Delsarte–Yudin and Cohn–Woo three-point bounds for 21 particles on the sphere S⁵ with the inverse-cube repulsion 1/r³

N = 21 classical particles lie on the unit sphere in ℝ⁶, and r is the chord between two. The energy E sums 1/r³ over all 210 pairs, and E₀ is its minimum.

Bounds are rounded outwards (lower ones down, upper ones up). The percentages that pairs and triples leave or close come from the printed bounds.

With t = x·y = 1 − r²/2, a pair has f(t) = 1/(2 − 2t)^(3/2). The zonal polynomials of S⁵ are P₁ = t, P₂ = (6t² − 1)/5, P₃ = (8t³ − 3t)/5, P₄ = (80t⁴ − 48t² + 3)/35, … By the addition theorem, each structure factor S_k = 1 + (2/21) Σ_pairs P_k(t) is a sum of squares. For h = Σ c_k P_k,
E = 220.5 c₀ − 10.5 h(1) + Σ_pairs (f − h) + 10.5 Σ_(k≥1) c_k S_k,
so E₀ ≥ 220.5 c₀ − 10.5 h(1) if h ≤ f and c₁, c₂, … ≥ 0.

Where should h touch f? The uniform moments are ⟨t^j⟩ = 0, 1/6, 0, 1/16, … If S₁ to S_m vanished, a particle's 20 partners would have Σ t^j = 21⟨t^j⟩ − 1 = −1, 5/2, −1, 5/16, … up to j = m. Rule m, the Gauss or Radau quadrature for these sums, puts w partners at each root t of a polynomial. As f's derivatives are nonnegative, its Hermite interpolant there is an h ≤ f. Each has c_k ≥ 0, and proves E₀ ≥ 10.5 Σ w f. The last column is the rule's own 1 + Σ w P_(m+1)(t), which no real configuration can make negative. All entries are calculated from the unrounded t and w.
m | polynomial | t (w) | f(t) | lower bound | S_(m+1)
1 | 20t + 1 | −1/20 (20) | 0.3286 | 69.0 | −2.9
2 | (t + 1)(38t − 3) | −1 (2.39), 3/38 (17.61) | 0.1250, 0.4000 | 77.09 | −2.2
3 | 28t² + 10t − 3 | −0.551 (6.55), 0.194 (13.45) | 0.1830, 0.4889 | 81.617 | 0.71
At m = 4 the rule needs w = −2.0 at t = −1. Rule 3 has S₅ = 2.3, S₆ = 1.0, S₇ = 0.17, S₈ = 1.1, S₉ = 1.3, and nothing negative up to k = 16, so by duality those degrees add nothing.

For an explicit h of degree 3, round the nodes to −0.6, −0.6, 0.2, 0.2 (doubled where h is tangent). Calculated unrounded and shown to 5 decimals, f's divided differences are
order 0: 0.17469, 0.17469, 0.49411, 0.49411
order 1: 0.16377, 0.39927, 0.92645
order 2: 0.29436, 0.65898
order 3: 0.45577
h = 0.17469 + 0.16377(t + 0.6) + 0.29436(t + 0.6)² + 0.45577(t + 0.6)²(t − 0.2)
= 0.34611 + 0.5717t + 0.75013t² + 0.45577t³
= 0.47114 + 0.74262 P₁ + 0.62511 P₂ + 0.28485 P₃.
Here f − h = (t + 0.6)²(t − 0.2)² f⁽⁴⁾(ξ)/24 ≥ 0, h(1) = 2.12372 and E₀ ≥ 81.58.

Could real particles follow rule 3? Call its shells A, B. The polynomials ℓ_a = Σ ℓ_ak P_k that are 1 on shell a and 0 on the others are 0.2605 − 1.341 P₁, 0.7395 + 1.341 P₁. Sums of their products would be uniform averages, so a pair in shell c, at t, would carry 21 Σ ℓ_ak ℓ_bk P_k(t)/n_k − ℓ_a(1)δ_bc − ℓ_b(1)δ_ac triangles with the other sides a and b, where n_k = 1, 6 counts harmonics. The table uses the unrounded t and ℓ.
ab on c | Gram determinant | count
AA on A | −0.248 | 0.116
AB on A | 0.472 | 5.436
BB on A | 0.579 | 8.012
AA on B | 0.472 | 2.648
AB on B | 0.579 | 3.903
BB on B | 0.901 | 8.545
The count is positive, although a negative determinant forbids the triangle, for AA on A. About one particle, each of its B partners would see others at azimuthal cosines −0.612 (×3.903), 0.163 (×8.545), so (from the unrounded values) their structure factors on S⁴ would start 0, 0, 0.25, 1.06, 2.22, 0.68.

For three distinct particles x, y, z let u = x·y, v = x·z, p = y·z − uv and q = (1 − u²)(1 − v²). The zonal polynomials of the azimuths about x become Q₀ = 1, Q₁ = p, Q₂ = (5p² − q)/4, Q₃ = (7p³ − 3pq)/4, Q₄ = (21p⁴ − 14p²q + q²)/8, Q₅ = (33p⁵ − 30p³q + 5pq²)/8, … Averaged over triples, M_k[i, j] = 19⟨u^i v^j Q_k⟩ + ⟨u^(i+j) (1 − u²)^k⟩ is positive semidefinite, by the same addition theorem, and the Gram determinant requires q ≥ p². A semidefinite program adds this up to total degree D, and interval arithmetic verifies its bound.
D | moments | nearest shells t (w) with w > 0.06, uncertified | lower bound | seconds
6 | 22 | −0.55 (6.6), 0.19 (13.4) | no gain | 0.2
8 | 40 | −0.55 (6.6), 0.19 (13.4) | no gain | 0.2
10 | 66 | −0.66 (0.4), −0.54 (6.1), 0.01 (0.4), 0.2 (13.1) | 81.660 | 1.1
12 | 101 | −0.66 (0.4), −0.55 (6), −0.27 (0.2), 0.06 (0.3), 0.2 (13) | 81.666 | 2.9
14 | 146 | −0.57 (4.7), −0.49 (1.8), −0.14 (0.2), 0.2 (13.2) | 81.672 | 14
16 | 203 | −0.61 (1.5), −0.54 (4.8), −0.31 (0.3), 0.04 (0.1), 0.2 (13.2) | 81.678 | 46

The best of 1000 numerical descents has, numerically, 11 kinds of site, with t from −0.683 to 0.327. Its verified energy gives 81.678 ≤ E₀ ≤ 82.089. Random positions average 142.60, so the correlation energy (the amount that the upper bound saves) is 60.51. Pairs alone leave 0.78% of the correlation energy. Triples close 0% of that at D = 6, 0% at D = 8, 9.1% at D = 10, 10.4% at D = 12, 11.7% at D = 14 and 12.9% at D = 16, leaving 0.68%.

At D = 10 the gain over pairs (uncertified) falls to under 1% without q ≥ p², 87% without M₀, 28% without M₁ and under 1% without M₂. It stays above 95% without any one of M₃, M₄ and M₅. At D = 16, S₁ to S₅ are 0, 0.00011, 0.0033, 0.74, 2.2 in the relaxed optimum (where 0 means under 10⁻⁴) and 3.3×10⁻⁶, 0.0020, 0.0084, 0.88, 2.1 in the trial. On the trial, the certificate's slack comes from penalized triangles (52%), M₂ (30%), M₁ (8%), M₃ (7%) and smaller terms (3%). No pair's slack can exceed the gap, so interval bounds on it show that a ground state has every r in [0.4, 0.54] or [0.73, 2].